Magnetization steps of spins 3/2 on an elongated pentagonal bipyramid

All 12 sites have spin s = 3/2. H = Σ J Sᵢ·Sⱼ over 25 bonds:
J = 1 on the path 1–2–…–5, the path 6–7–…–10, 1–5, 1–6, 1–11, 2–7, 2–11, 3–8, 3–11, 4–9, 4–11, 5–10, 5–11, 6–10, 6–12, 7–12, 8–12, 9–12, 10–12
Bound the lowest energy E(S) of each total spin. With M the total Sᶻ, which M are provably the ground state's in H − hM?

Bounds on E(S) are rounded outwards (lower ones down, upper ones up), and the largest ε is rounded up. Gaps, steps and percentages come from the printed numbers.

The polarized state has E(18) = 25×2.25 = 56.25. A magnon Σ uᵢS⁻ᵢ lowers this by ε if εuᵢ = Σⱼ J sⱼ(uᵢ − uⱼ). Here Σⱼ J sⱼ is 6 on {1…10} and 7.5 on {11,12}, which leads to ε(ε − 9)(ε² − 12ε + 45/2)(ε² − (21/2)ε + 99/4)²(ε² − (33/2)ε + 261/4)² = 0. The largest ε is the top root of ε² − (33/2)ε + 261/4, just under 9.9271 (2-fold). With each spin split into 2s spins 1/2, magnons are bosons whose hard cores and SᶻSᶻ repulsion (J > 0) only raise the energy, so E(18 − k) ≥ 56.25 − 9.9271k, and ε is the saturation field.

For S = 3, split H − (10/3)M into solvable pieces and their symmetry images, whose minima add up to a lower bound. S(A) sums the spins on the sites A, and a ⊗ b → c gives the sizes of two spins and of their sum. M′ is a piece's own M:
  (1/4) S(1,2,11)² − (2/3)M′ is least at spin 1/2: (1/4)×(3/4) − (2/3)×(1/2) = −7/48 [10 images]
  (1/2) S(1,7)·S(2,6) − M′ is least at 3 ⊗ 3 → 1: (1/2)×(−11) − 1×1 = −13/2; likewise S(1,10)·S(5,6), S(2,8)·S(3,7), S(3,9)·S(4,8) and S(4,10)·S(5,9)
Bonds in several pieces get their full J: 2×1/2 = 1 on 1–2, 1–6, 1–11 (and bonds equivalent by symmetry). The pieces' fields total 2×1 + 2×2/3 = 10/3 on 1…10; 5×2/3 = 10/3 on 11, 12. Subtract the squares' s(s+1) terms, 225/8. The sum is −10×7/48 − 5×13/2 − 225/8 = −745/12, so at M = S, E(S) ≥ −745/12 + (10/3)S.

A moment bound minimizes ⟨H⟩ requiring only ⟨O†O⟩ ≥ 0 for spin polynomials O of a given degree (at degree 3, scalars and vectors on connected sites), and that S² acts as S(S+1) in the moments used. From degree 2 it also uses two facts about a sector's lowest state: ⟨[H, Sᵢ·Sⱼ×Sₖ]⟩ = 0, and ⟨[O, [H, O]]⟩ ≥ 0 for O = Σ c Sᵢ·Sⱼ. At S = 3 the sizes are 8 (<0.1 s), 155 (0.1 s) and 1203 (2 s) moments. Certified bounds on E(S), with the pieces retuned for each S:
S | multiplets | magnons ≥ | pieces ≥ | degree 1 ≥ | degree 2 ≥ | degree 3 ≥ | trial ≤
17 | 11 | 46.322 | 45.178 | 29.394 | 45.929 | 46.316 | 46.323
16 | 66 | 36.395 | 34.107 | 20.082 | 36.181 | 36.565 | 36.876
15 | 286 | 26.468 | 23.750 | 11.332 | 27.006 | 27.478 | 27.916
14 | 989 | 16.541 | 14.375 | 3.132 | 18.400 | 18.953 | 19.527
13 | 2871 | 6.614 | 5.625 | −4.522 | 10.364 | 10.975 | 11.619
12 | 7216 | −3.313 | −2.917 | −11.629 | 2.898 | 3.548 | 4.337
11 | 16,016 | −13.240 | −11.250 | −18.189 | −3.996 | −3.328 | −2.442
10 | 31,812 | −23.167 | −17.917 | −24.203 | −10.318 | −9.650 | −8.674
9 | 57,068 | −33.094 | −24.375 | −29.670 | −16.066 | −15.412 | −14.331
8 | 93,016 | −43.021 | −30.625 | −34.590 | −21.239 | −20.608 | −19.442
7 | 138,216 | −52.949 | −36.250 | −38.964 | −25.836 | −25.229 | −23.963
6 | 187,396 | −62.876 | −41.250 | −42.790 | −29.860 | −29.267 | −27.952
5 | 231,308 | −72.803 | −45.000 | −46.071 | −33.314 | −32.717 | −31.436
4 | 258,192 | −82.730 | −48.750 | −48.804 | −36.198 | −35.579 | −34.497
3 | 256,816 | −92.657 | −52.084 | −50.991 | −38.509 | −37.854 | −36.902
2 | 220,286 | −102.584 | −54.584 | −52.631 | −40.241 | −39.539 | −38.573
1 | 149,226 | −112.511 | −56.250 | −53.724 | −41.380 | −40.634 | −39.743
0 | 52,844 | −122.438 | −56.250 | −54.271 | −41.931 | −41.122 | −40.403

Relative to the spectrum's width, about 56.25 + 40.403 = 96.653, the worst gaps to the trial energies are 85% for magnons (at S = 0), 17% for pieces (at S = 1), 18% for degree 1 (at S = 17), 2.0% for degree 2 (at S = 6) and 1.4% for degree 3 (at S = 6).

M = S is lowest wherever its trial energy − hS is below the lower bound − hS′ of every other spin S′. That proves these steps below saturation:
  M = 16 between h = 36.876 − 27.478 = 9.398 and 46.322 − 36.876 = 9.446
  M = 17 between h = 46.323 − 36.565 = 9.758 and 56.25 − 46.323 = 9.927
The widest of these, at 17/18 of the full M, spans 1.7% of the saturation field. The table leaves M = 0, 1, 2, 3, 4, 5, 6, 7, 8, 9, 10, 11, 12, 13, 14 and 15 undecided.